The dipole moment μ_y of propynal from energy bounds alone

Propynal, C₃H₂O, has the SMILES C#CC=O, whose order numbers its heavy atoms. It is held planar, with these (y, z) in Å: C1 (0.40, −1.49), C2 (0.11, −0.32), C3 (−0.29, 1.08), O4 (0.49, 2.01), H on C1 (0.68, −2.52), H on C3 (−1.39, 1.24). Ĥ is the Coulomb Hamiltonian of 8 electrons (20 more are frozen) in 8 orbitals: 1a″² 11a′² 12a′² 2a″² of Hartree–Fock (RHF) in cc-pVDZ, and the span of their 4 most occupied MP2 natural virtuals. Its rounded integrals define a finite-basis problem, not the continuum one. Energies are in mEh, with totals counted from E(RHF) = −189.555 Eh. The Fock levels are 1a″ −557 (50% on O4), 11a′ −460 (74% on O4), 12a′ −429 (51% on C1), 2a″ −422, 3a″ 184 (34% on C1), 13a′ 301 (50% on C2), 4a″ 425 (35% on C2) and 14a′ 934. Percentages are uncertified weights of orbitals on atoms and, below, of vectors in excitations i → a of the RHF determinant (only the largest are listed).

ψ is the lowest of 900 ¹A′ states (in Cs), and A is the dipole moment μ_y, Σqy over all charges q, about the centre of nuclear charge (in D). Operators are projected on these states. Enclose ⟨A⟩ in ψ from the concavity of the lowest energy of Ĥ + λA, using a sharp floor under the second level and these trial states, found anew at each λ in fixed orbitals: configuration interaction truncated by excitation rank. Bounds are rounded outwards. Widths are taken from the printed bounds; other table entries, intermediate steps and diagnostics use unrounded values.

As exceptions, the worked example's bounds on ⟨A⟩, its δ, each λ* and ratios quoted in the text come from the printed numbers. The Ritz bound U is rounded up, and Temple's L down.

Shell by shell, RHF gives 0.1671 (frozen electrons) − 2×0.1123 (1a″) + 2×0.1746 (11a′) − 2×0.3634 (12a′) − 2×0.5513 (2a″) ≈ −1.538. A's spectrum lies between A₋ = −9.5 and A₊ = 8. With ψ as a trial state, the lowest ¹A′ level of Ĥ + λ(A + 1.5) obeys E₀(λ) ≤ E₀(0) + λ(⟨A⟩ + 1.5). So ⟨A⟩ is enclosed by a Ritz bound U ≥ E₀(0) and Temple's L = E − σ²/(β − E) ≤ E₀(±λ), where E and σ are a trial state's mean energy and spread. β is the second level (at λ = 0, 56% 2a″ → 3a″) rounded down, and is proved by an untimed Cholesky factorization after lifting the lowest state. λ is in mEh per D.

CISDT (289 functions) has U = −112.7. At λ = 100, L = −195.54 − 97.267²/(141 + 195.54) ≈ −223.7, so ⟨A⟩ ≥ −1.5 + (−223.7 + 112.7)/100 ≈ −2.7. At λ = −100, L = −202.07 − 107.45²/(87 + 202.07) ≈ −242.1, so ⟨A⟩ ≤ −1.5 + (−112.7 + 242.1)/100 ≈ −0.2.
λ | E | σ | β | L | ⟨A⟩
−200 | −453.6 | 126 | −241 | −528.0 | ≤ 0.6
−100 | −202.1 | 107 | 87 | −242.1 | ≤ −0.2
−50 | −136.3 | 125 | 184 | −184.9 | ≤ 0.0
−20 | −117.0 | 131 | 216 | −168.3 | ≤ 1.3
0 | −112.7 | 131 | 226 | −163.1 | –
20 | −115.4 | 127 | 227 | −162.6 | ≥ −4.0
50 | −132.6 | 116 | 213 | −171.8 | ≥ −2.7
100 | −195.5 | 97.3 | 141 | −223.7 | ≥ −2.7
200 | −445.8 | 132 | −132 | −501.1 | ≥ −3.5

Summed over excited states, the uncertified curvature −E₀″(0) is χ = 2×0.630²/466 (57% 11a′ → 13a′) + 2×0.852²/621 (13% 11a′² → 3a″²) + 2×0.953²/650 (30% 11a′² → 3a″²) + 2×1.25²/1154 (47% 11a′ → 14a′) + … ≈ 0.0165. If the uncertainty δ = U − L(0) = 50.4 and χ stayed constant, ±λ would give a width of 2δ/λ + χλ, which is least, 2.6, at λ* = √(100.8/0.0165) ≈ 78. Of the actual 2.5, rounding aside, about 69% comes from curvature, 24% from the errors of L and the rest from the error of U.

For each trial space, trying round λ in a range set by λ*, the excitation gap and A's spread, and with the width in units of 0.0882, the distance from RHF's −1.5376 to the uncertified true −1.4494:
trial | dimension | ms each | δ | λ* | best λ tried | lower | upper | width
RHF | 1 | <0.1 | 730 | 300 | ±50 | A₋ | A₊ | 200
CISD | 81 | 0.7 | 53 | 80 | ±50 | −3.4 | 0.5 | 44
CISDT | 289 | 4 | 50 | 78 | ±100 | −2.7 | −0.2 | 28
CISDTQ | 611 | 30 | 2.1 | 16 | ±20 | −1.75 | −1.16 | 6.7
CISDTQ5 | 819 | 79 | 1.8 | 15 | ±20 | −1.70 | −1.18 | 5.9
CISDTQ56 | 891 | 92 | 0.024 | 1.7 | ±2 | −1.479 | −1.421 | 0.66

From CISDT to CISDTQ56, δ shrinks 2100-fold and the width 43-fold. The RHF value, −1.5376, is first excluded by CISDTQ56, and that proves that correlation in this space raises ⟨A⟩ by 0.058 to 0.117 D. ⟨A⟩ is negative, as CISDT is the first to prove. Of the uncertified shift, 0.0882, changes of occupation (chiefly 1a″ −0.056, 12a′ −0.056, 2a″ −0.068, 3a″ +0.081 and 13a′ +0.057) supply 0.0449. The other 0.0433 is off-diagonal, A_pq times the density matrix, with its largest terms from 1a″–3a″ (2×1.29×0.00947 ≈ 0.024), 12a′–13a′ (2×0.734×0.0136 ≈ 0.020) and 2a″–3a″ (2×0.192×(−0.0241) ≈ −0.0093).

Varying C1–C2 (moving its two sides rigidly), with new orbitals but λ kept near its best value above, CISDTQ56 gives:
C1–C2 | RHF value | β − U | δ | λ | lower | upper
1.10 Å | −1.546 | 405 | 0.012 | ±1 | −1.477 | −1.435
1.21 Å | −1.538 | 346 | 0.024 | ±2 | −1.479 | −1.421
1.40 Å | −1.525 | 261 | 0.071 | ±2 | −1.50 | −1.39
1.60 Å | −1.52 | 206 | 0.16 | ±5 | −1.53 | −1.36
1.90 Å | −1.563 | 206 | 0.033 | ±2 | −1.385 | −1.310